O(4) quantum rotors on the rectangular lattice

Each site of the infinite rectangular lattice has a unit vector n with 4 components, whose squared angular momentum L² has levels l(l + 2). A site has 2 horizontal bonds and 2 vertical bonds.
H = ½ Σ L_i² − 2 Σ_horizontal n_i·n_j − 4 Σ_vertical n_i·n_j.
Bound the ground-state energy per site, e.

Bounds are rounded outwards (lower ones down, upper ones up). Gaps come from the printed bounds.

Write the coupling as −6n·γn, where the matrix γ has 1/6 on horizontal bonds and 1/3 on vertical bonds. Then −1 ≤ γ ≤ 1, and dropping L² gives e ≥ −6. Next give each bond the share |γ_ij| of its ends' kinetic energy. Its ground state is rotation invariant, and there it is |γ_ij| times the pendulum L² − 12 cos θ, with cos θ = n_i·n_j, which is tridiagonal on the zonal harmonics C_l, since cos θ C_l = ((l + 2)C_(l+1) + l C_(l−1))/(2l + 2). Its off-diagonal entries are negative, so putting any positive numbers in place of the C_l bounds it by the least ratio of a row's value to its C_l. Successive ratios C_l/C_(l−1) = 0.498, 0.329, 0.228, 0.166, 0.148, 1, 1, … give at least −5.986. The shares add up to ½ per site, so e ≥ −2.993.

Completing a square gives L_i² ≥ div F_i − F_i² for any tangent field F_i. For a matrix B = b(γ), let F_i be the part of (Bn)_i tangent to the sphere, and s = n_i·(Bn)_i. Then L_i² ≥ 3(B_ii − s) + s² − (Bn)_i², and s² − 3s ≥ −9/4. What is left of H is a quadratic form in unit vectors, which its extreme eigenvalue bounds, so
e ≥ (3/2) tr b − 9/8 − ½ max(b² + 12γ),
with the trace taken per site and the maximum over −1 ≤ γ ≤ 1. Closed walks, with steps u = 1/6 and v = 1/3, give tr γ² = 2u² + 2v² = 5/18, tr γ⁴ = 6u⁴ + 24u²v² + 6v⁴ = 11/72 and tr γ⁶ = 20u⁶ + 180u⁴v² + 180u²v⁴ + 20v⁶ ≈ 0.105, while tr γ = tr γ³ = tr γ⁵ = 0.
b = 2.94 − 2.04γ has tr b = 2.94 and b² + 12γ = 8.6436 + 0.0048γ + 4.1616γ² ≤ 12.81, so e ≥ −3.120.
b = 3.45 − 2.04γ − 0.93γ² has tr b ≈ 3.19167 and b² + 12γ = 11.9025 − 2.076γ − 2.2554γ² + 3.7944γ³ + 0.8649γ⁴ ≤ 12.231, so e ≥ −2.453.
b = 3.48 − 1.72γ − 0.86γ² − 0.57γ³ has tr b ≈ 3.24111 and b² + 12γ = 12.1104 + 0.0288γ − 3.0272γ² − 1.0088γ³ + 2.7004γ⁴ + 0.9804γ⁵ + 0.3249γ⁶ ≤ 12.111, so e ≥ −2.319.
The spherical model's b = √(12 − 12γ) has tr b ≥ 3.3039 by Gauss quadrature, so e ≥ −2.170, which is the spin-wave energy less 9/8, but for rounding and the error of that quadrature.

From above, independent rotors with |ψ|² = exp(κ cos θ) have ⟨cos θ⟩ = m(κ) = I₂(κ)/I₁(κ) and energy (3/8)κm − 6m². At κ = 5.7, m = 0.7511 and e ≤ −1.779. If |ψ|² is the distribution of the directions of correlated Gaussian vectors, the bound is only −1.481.

The table collects the lower bounds, by the degree of b. Gaps to −1.779 are relative to the best trial state's |e|, 1.779.
method | e ≥ | gap | seconds
single bonds | −2.993 | 68% | –
degree 1 | −3.120 | 75% | 0.005
degree 2 | −2.453 | 38% | 0.008
degree 3 | −2.319 | 30% | 0.008
degree 5 | −2.218 | 25% | 0.01
degree 8 | −2.186 | 23% | 0.06
square root | −2.170 | 22% | 0.06
So −2.170 ≤ e ≤ −1.779. Second-order perturbation theory gives −(4 + 16)/12 ≈ −1.667, above a trial state. Spin waves give −6 + 3/2 × 3.304 ≈ −1.04, above a trial state.
The structure factor S(k) averages to n² = 1 over the zone. For k ≠ 0, reflection positivity caps each component's susceptibility at 1/ε, with ε = 12(1 − γ(k)), and its double commutator with H is 3/4. So S(k) ≤ ½√(12/ε), whose average is at most ½√12 × 0.379. The rest, at least 0.34, must sit at k = 0, which proves long-range order.

With N components, the coupling scaled as N(N − 1), and the better lower bound's gap relative to the size of the upper bound:
N | factor | e ≥ (bonds) | e ≥ (square root) | e ≤ | state | gap
2 | 1/6 | −0.536 | −0.451 | −0.352 | product | 28%
3 | 1/2 | −1.533 | −1.164 | −0.943 | product | 23%
5 | 5/3 | −4.93 | −3.47 | −2.86 | product | 21%
9 | 6 | −17.33 | −11.63 | −9.87 | Gaussian | 18%
16 | 20 | −57.01 | −37.31 | −34.07 | Gaussian | 9.5%
32 | 248/3 | −233.69 | −150.52 | −143.85 | Gaussian | 4.6%